A ground-state bootstrap for a spin-½ chain with YXY and XZ terms

Each site n ∈ ℤ has a spin ½, with Pauli matrices Xₙ, Yₙ, Zₙ, and

H = Σₙ [YₙXₙ₊₁Yₙ₊₂ − XₙZₙ₊₁].

Without a trial state, bound ⟨YₙXₙ₊₁Yₙ₊₂⟩ and the energy per site, e, in every translation-invariant ground state.

Bounds are rounded outwards (lower ones down, upper ones up). Widths and percentages come from the printed bounds.

A ground state is stationary and no local operator A can lower its energy, so ⟨[H, A]⟩ = 0 and ⟨A†[H, A]⟩ ≥ 0. Here

[H, Xₙ] = 2i(−Xₙ₋₁Yₙ − Yₙ₋₂Xₙ₋₁Zₙ − ZₙXₙ₊₁Yₙ₊₂),
[H, Yₙ] = 2i(Xₙ₋₁Xₙ − ZₙZₙ₊₁ + Yₙ₋₁ZₙYₙ₊₁),
[H, Zₙ] = 2i(YₙZₙ₊₁ + Yₙ₋₂Xₙ₋₁Xₙ − Yₙ₋₁YₙYₙ₊₁ + XₙXₙ₊₁Yₙ₊₂).

A semidefinite program over locally translation-invariant density matrices on four spins gives only ⟨YₙXₙ₊₁Yₙ₊₂⟩ ≤ 1. Each line adds one equation, or the real part of one inequality, rescaled and with its strings translated to the origin. It was picked for its gain and brevity, from up to 12 violated ones tried at that step. Its value at the previous optimum and the program's new bound follow. Any last steps that gained almost nothing are left out.
- A = 2Z₁ − iY₁Z₂: ⟨7X₁Z₂ − 14Y₁X₂Y₃ − 4Z₁Y₂Y₃⟩ ≥ 4 (was −14.00), and now ⟨YₙXₙ₊₁Yₙ₊₂⟩ ≤ 0.188.
- A = Z₁X₂: ⟨Y₁X₂Y₃⟩ ≤ 0 (was 0.19), and now ⟨YₙXₙ₊₁Yₙ₊₂⟩ ≤ 0.001.

Starting afresh from e ≤ 1.225:
- A = Z₁ − iY₁Z₂: ⟨4X₁Z₂ − 5Y₁X₂Y₃ − 2Z₁Y₂Y₃⟩ ≥ 2 (was −6.49), and now e ≤ −0.059.
- A = Y₁ + iZ₁Z₂: ⟨4X₁Z₂ − 3Y₁X₂Y₃⟩ ≥ 2 (was −0.33), and now e ≤ −0.438.
- A = Z₁X₂: ⟨Y₁X₂Y₃⟩ ≤ 0 (was 0.25), and now e ≤ −0.499.
No short condition was found that clearly improves ⟨YₙXₙ₊₁Yₙ₊₂⟩ ≥ −1.

The state may be averaged over complex conjugation, which settles many equations. With the remaining ones that fit the window (for single strings A within it), and the inequalities of all A on k adjacent spins, the bounds are as follows. Widths are those of e, relative to the estimate |e| ≈ 1.16177 from the trial state below.

spins | k | equations | ⟨YₙXₙ₊₁Yₙ₊₂⟩ | e | width / |e| | time
3 | 1 | 1 | −1 to 0.236 | −1.415 to 0.001 | 122% | 0.07 s
4 | 2 | 6 | −1 to 0.001 | −1.225 to −0.565 | 57% | 0.1 s
5 | 3 | 28 | −0.896 to −0.188 | −1.1777 to −0.750 | 37% | 1 s
6 | 3 | 120 | −0.893 to −0.211 | −1.168 to −0.769 | 34% | 29 s

A matrix-product state of bond dimension 32 has ⟨YₙXₙ₊₁Yₙ₊₂⟩ = −0.8483 and proves e ≤ −1.16177. On five spins:

conditions | ⟨YₙXₙ₊₁Yₙ₊₂⟩
equations only | −0.896 to 0.896
equations, k = 1 | −0.896 to 0.207
equations, k = 2 | −0.896 to 0.001
equations, k = 3 | −0.896 to −0.188
e ≤ −1.16177 only | −0.912 to −0.667
equations, k = 3, e ≤ −1.16177 | −0.879 to −0.737

The interval from commutators, of width 0.708, is 2.9 times wider than the one from the trial energy, of width 0.245. On five spins positivity alone gives e ≥ −1.1822, and commutators raise that to −1.1777, closing about 22% of its gap to −1.16177. Without a trial state, the best bounds are −0.893 ≤ ⟨YₙXₙ₊₁Yₙ₊₂⟩ ≤ −0.211 and −1.168 ≤ e ≤ −0.769. They come from the first table's row for six spins. The programs' certificates are not printed.